A Delsarte–Yudin test of orthogonal simplices with 5 and 8 vertices as a ground state of 1/r on S¹⁰

N = 13 classical particles lie on the unit sphere in ℝ¹¹, and r is the chord between two. The energy E sums 1/r over all 78 pairs, and E₀ is its minimum. The candidate is the vertices of regular simplices of 5 and 8 points, centred at 0 in mutually orthogonal subspaces.

Bounds are rounded outwards (lower ones down, upper ones up). Unlike other decimals, differences from a bound (also as percentages) use its printed value, and shares of the slack are rounded so that they add up.

The simplices contain 10 pairs with inner product −1/4 and 28 pairs with inner product −1/7, and the other 40 pairs are orthogonal.

With t = x·y = 1 − r²/2, a pair has f(t) = 1/(2 − 2t)^(1/2). The zonal polynomials of S¹⁰ are P₁ = t, P₂ = (11t² − 1)/10, P₃ = (13t³ − 3t)/10, P₄ = (65t⁴ − 26t² + 1)/40, P₅ = (17t⁵ − 10t³ + t)/8, … Decimals are calculated from unrounded values, and then rounded.
t | partners n (mean) | f | P₂ | P₃ | P₄ | P₅
−1/4 | 20/13 | 0.6324555 | −1/32 | 7/128 | −19/2048 | −113/8192
−1/7 | 56/13 | 0.6614378 | −19/245 | 67/1715 | 149/12005 | −241/16807
0 | 80/13 | 0.7071068 | −1/10 | 0 | 1/40 | 0
So E/N = ½ Σ n f = 4.086853. The candidate's structure factors S_k = 1 + Σ n P_k are S₁ = 0, S₂ = 9/3640, S₃ = 9819/7840, S₄ = 1.1930, S₅ = 0.91701, so it's a 1-design. Any configuration's S_k are sums of squares, and for h = Σ c_k P_k,
2E/N = 13c₀ − h(1) + Σ n (f − h) + Σ_(k≥1) c_k S_k.
A bound needs h ≤ f and c₁, c₂, … ≥ 0.

Interpolating f at its own −1/4, −1/4, −1/7, −1/7, 0, 0 gives Newton coefficients 0.6324555, 0.2529822, 0.1635127, 0.1183325, 0.1016176, 0.09033974, and h = 0.7348241 + 0.4109419 P₁ + 0.3037271 P₂ + 0.2090088 P₃ + 0.1062147 P₄ + 0.04251282 P₅. It proves E₀/N ≥ 3.8727, and misses the candidate by (c₂S₂ + c₃S₃ + c₄S₄ + c₅S₅)/2 ≈ 0.214.

In an ideal 2-design, the 12 partners would have Σt = −1, Σt² = 2/11. Radau quadrature puts them at −1 and the root of 121t + 9, that is at −1, −0.0744, with weights 0.12, 11.88. Let h touch f nearby. The divided differences of f at −1, −1/13, −1/13 are
order 0: 0.5, 0.6813851, 0.6813851
order 1: 0.1965006, 0.3163574
order 2: 0.1298449
Newton's products expand as
t + 1 = 1 + P₁
(t + 1)(t + 1/13) = 24/143 + (14/13) P₁ + (10/11) P₂
So h = 0.7182927 + 0.3363335 P₁ + 0.1180408 P₂. The slack f − h = (t + 1)(t + 1/13)² f⁽³⁾(ξ)/6 is nonnegative, like every derivative of f. Hence E₀/N ≥ (13c₀ − h(1))/2 ≈ (13 × 0.7182927 − 1.172667)/2, and
4.08256 ≤ E₀/N ≤ 4.08686.

These bounds differ by 0.00430, which is 1.3% of the 0.336 saved over random positions. Of the slack, 34.8% comes from t = −1/4, 17.4% from t = −1/7, 44.4% from t = 0 and 3.4% from S₂. The candidate is not a ground state: numerical descent reaches a verified E/N ≤ 4.086821, which is below the candidate's E/N by 3.2×10⁻⁵, or 0.74% of the gap. So 4.08256 ≤ E₀/N ≤ 4.086821.

Lower degrees give 4.076 (degree 1, contacts at −0.083).